Is FAlCl⁺ linear or bent?

Let ρ be the departure of the F–Al–Cl angle of FAlCl⁺ from 180°, in radians, and model the bend as motion in a whole plane with radius ρ. In cm⁻¹,

H = −1.25∇² + V, V = 5355ρ² + 369ρ⁴.

V was fitted to CCSD(T)/def2-TZVPP energies along a relaxed scan to ρ = 0.8 (rms error 1 cm⁻¹), and K = 1.25 comes from the mass-weighted length of that path's inner part; the rounded numbers define H. Its levels E(n, ℓ) have n radial nodes and angular momentum ℓ. Bound γ = 1 − 4[E(0,1) − E(0,0)]/[E(1,0) − E(0,0)], which is −1 for a harmonic linear molecule and +1 for a rigidly bent one. All claims are about this model, not about experiment.

Bounds, including derived ones, are rounded outwards (lower ones down, upper ones up). Slacks come from the printed numbers.

V is lowest at 180°, with harmonic quantum 2√(1.25·5355) = 163.6. Put t = ρ². The uncertainty relation in sector ℓ is ⟨−∇²⟩⟨t⟩ ≥ (ℓ + 1)², so a line under V(t) gives a bound. V exceeds its tangent at t = b by 369(t − b)². For ℓ = 0, b = 0.02 gives −0.1476 + 2√(1.25·5369.76), so E(0,0) ≥ 163.708. For ℓ = 1, b = 0.03 gives −0.332 + 4√(1.25·5377.14), so E(0,1) ≥ 327.60. For ℓ = 2, b = 0.05 gives −0.923 + 6√(1.25·5391.9), so E(0,2) ≥ 491.65.

From above, the radial function ρ^p exp(−kt) has ⟨tʲ⟩ = (p + 1)…(p + j)/(2k)ʲ and kinetic energy 2Kk(1 + ℓ²/p), or 2Kk at ℓ = 0. For ℓ = 0, p = 0 and k = 32.8 give kinetic energy 82.00000 and ⟨V⟩ = 81.63110 + 0.17149, so E(0,0) ≤ 163.8026. For ℓ = 1, p = 1 and k = 32.8 give kinetic energy 164.00000 and ⟨V⟩ = 163.26220 + 0.51448, so E(0,1) ≤ 327.7767. For ℓ = 2, p = 2 and k = 32.9 give kinetic energy 246.75000 and ⟨V⟩ = 244.14894 + 1.02272, so E(0,2) ≤ 491.9217.

Barta's bound, the least local energy Hψ/ψ of a nodeless radial function, can follow the shape of V. The function exp(−33.6439t)(1 + 1.3t)^0.68 has local energy

(163.799 + 426.315t + 248.071t² + 444.694t³ + 623.61t⁴)/(1 + 1.3t)²,

which dips to 163.79950 at t = 0 and 163.79925 at t = 0.031. The table gives its minimum, checked by Sturm's theorem, and each bound's slack, which is its distance to the opposite bound in the last row of the final table, relative to the zero-point energy 163.8.

ℓ | Barta's function | bound | slack | slack of the tangent | slack from above
0 | exp(−33.6439t)(1 + 1.3t)^0.68 | 163.7992 | 0.0020% | 0.058% | 3.7×10⁻⁵%
1 | ρ exp(−33.934t)(1 + 0.964t)^1.2 | 327.765 | 0.0070% | 0.11% | 0.00018%
2 | ρ² exp(−35.0302t)(1 + 0.52t)^4.3 | 491.9120 | 0.0055% | 0.17% | 0.00038%

E(1,0) has a node, so Barta's bound does not reach it. Write V = −2.020644 + 5409.612ρ² + 369(ρ² − 0.074)², and replace the square of R = ρ² − 0.074 by RPR ≤ R², where P projects on N states of the oscillator in front, as Bazley and Fox do. That lowers every level and leaves a finite matrix. With Ritz values from above, in N + 1 states:

N | E(0,0) | E(0,1) | E(0,2) | E(1,0) | γ | time
1 | [163.717, 163.803] | [327.60, 327.78] | [491.66, 491.93] | [491.45, 492.10] | [−1.0030, −0.9951] | 10 ms
2 | [163.80254, 163.80255] | [327.77641, 327.77642] | [491.92107, 491.92108] | [491.75, 492.10] | [−1.0001, −0.9978] | 10 ms
3 | [163.80254, 163.80255] | [327.77641, 327.77642] | [491.92107, 491.92108] | [492.09213, 492.09214] | [−0.997918, −0.997917] | 10 ms

So in this model FAlCl⁺ is close to the linear limit. E(1,0) − E(0,2), which is zero for an oscillator, lies in [0.17105, 0.17107]; first order in 369ρ⁴ gives 2·369·1.25/5355 = 0.172.

Gaps and ratios use the printed bounds unless stated. Intermediate decimals and uncertified values are each rounded from full precision. The verdict uses the row N = 3.